Temple and Lehmann bounds for a spiked oscillator in the g wave

In the continuum in three dimensions, H = −∇² + V(r) (ħ = 1, mass ½), with V(r) = r² + 1/r^(3/2). Bound the lowest level E with ℓ = 4, using N-term polynomials in r times r⁵ e^(−2.5r) or in r² times r⁵ e^(−0.5r²) as reduced radial functions. Errors are relative to the kinetic energy.

Bounds are rounded outwards (lower ones down, upper ones up), and Temple's parameter ρ is rounded down. Errors and the gap come from the printed numbers.

Temple's bound, E ≥ ⟨H⟩ − σ²/(ρ − ⟨H⟩) with σ² = ⟨H²⟩ − ⟨H⟩², follows from (H − E)(H − ρ) ≥ 0. It needs a ρ above ⟨H⟩ and no higher than the rest of this sector's spectrum. Interval arithmetic shows V ≥ 0.3847 + 0.978121r². That harmonic potential, a constant plus b²r² with b = 0.989, adds b(4n + 11) to that constant for n nodes. It therefore has its second level at 0.3847 + 0.989·15 ≈ 15.220, so take ρ = 15.2. For reference, node counting gives 11.31395585 < E < 11.31395586, with a kinetic energy near 5.38. The tables give the N-term Ritz upper bound, that state's variance and Temple bound, and Lehmann's lower bound. Brackets give errors from the middle of the node count's interval.

For u = r⁵ e^(−2.5r), Hu/u = 1/r^(3/2) + 25/r − 6.25 + r². ⟨1/r^(3/2)⟩ = 12155√5 √π/131072 ≈ 0.367540, ⟨1/r⟩ = 1/2 = 0.5 and ⟨r²⟩ = 5.28, so ⟨H⟩ ≈ 11.89754. The square is 1/r³ + 50/r^(5/2) + 625/r² − 12.5/r^(3/2) − 312.5/r + 39.0625 + 2√r + 50r − 12.5r² + r⁴, so ⟨H²⟩ ≈ 0.17361 + 10.81001 + 173.61111 − 4.59425 − 156.25000 + 39.06250 + 2.93297 + 110.00000 − 66.00000 + 38.43840 ≈ 148.18435 and σ² ≈ 6.6329. Temple subtracts 6.6329/3.3025 ≈ 2.008.
With u normalized and ru added, the matrices of 1, H and H² are S ≈ [[1, 2.2], [2.2, 5.28]], H ≈ [[11.8975, 25.6763], [25.6763, 62.9049]] and G ≈ [[148.184, 307.456], [307.456, 774.219]]. From the unrounded entries, Ritz's equation is λ² − 28.9729λ + 202.590 ≈ 0. Lehmann's bound, the best Temple bound in the span, is the root below ρ of det(G − ρH − λ(H − ρS)), here λ² − 39.8737λ + 308.827 ≈ 0.
N | Ritz | its σ² | its Temple bound | Lehmann
1 | 11.898 (11%) | 6.633 | 9.88 (27%) | 9.88 (27%)
2 | 11.791 (8.9%) | 4.674 | 10.41 (17%) | 10.52 (15%)
3 | 11.380 (1.2%) | 1.21 | 11.06 (4.7%) | 11.16 (2.9%)
4 | 11.376 (1.2%) | 1.27 | 11.04 (5.1%) | 11.16 (2.9%)
6 | 11.31854 (0.085%) | 0.173 | 11.273 (0.76%) | 11.293 (0.39%)
8 | 11.31479 (0.016%) | 0.0321 | 11.3065 (0.14%) | 11.3100 (0.074%)
At N = 8 (0.1 s), the Ritz state's innermost 1% of probability carries 5% of σ², and its outermost 1% carries 82%.

For u = r⁵ e^(−0.5r²), Hu/u = 1/r^(3/2) + 11. ⟨1/r^(3/2)⟩ ≈ 0.3168767, so ⟨H⟩ ≈ 11.3168767. The square is 1/r³ + 22/r^(3/2) + 121, so ⟨H²⟩ ≈ 0.11463 + 6.97129 + 121.00000 ≈ 128.08592 and σ² ≈ 0.01422. Temple subtracts 0.01422/3.883 ≈ 0.003662.
Adding r²u gives S ≈ [[1, 5.5], [5.5, 35.75]], H ≈ [[11.3169, 62.0052], [62.0052, 423.905]] and G ≈ [[128.086, 698.122], [698.122, 5093.46]]. From the unrounded entries, Ritz's equation is λ² − 26.6229508λ + 173.206684 ≈ 0. Lehmann's is λ² − 26.8688469λ + 175.985285 ≈ 0.
N | Ritz | its σ² | its Temple bound | Lehmann
1 | 11.31688 (0.054%) | 0.01422 | 11.31321 (0.014%) | 11.31321 (0.014%)
2 | 11.314305 (0.0065%) | 0.00345 | 11.31341 (0.010%) | 11.31346 (0.0092%)
3 | 11.314041 (0.0016%) | 0.00126 | 11.31371 (0.0046%) | 11.31372 (0.0044%)
4 | 11.313985 (0.00054%) | 0.000572 | 11.31383 (0.0023%) | 11.31383 (0.0023%)
6 | 11.3139615 (0.00010%) | 0.0001693 | 11.313917 (0.00072%) | 11.313918 (0.00070%)
8 | 11.3139576 (0.000032%) | 0.0000668 | 11.313940 (0.00029%) | 11.313940 (0.00029%)
At N = 8 (90 ms), the Ritz state's innermost 1% of probability carries 66% of σ², and its outermost 1% carries 10%. The node count's ρ = 15.3 would take Lehmann's bound to 11.313941 (0.00028%).

With ρ = 15.2, the tables give at best 11.313940 ≤ E ≤ 11.3139576, a gap of 0.00033%.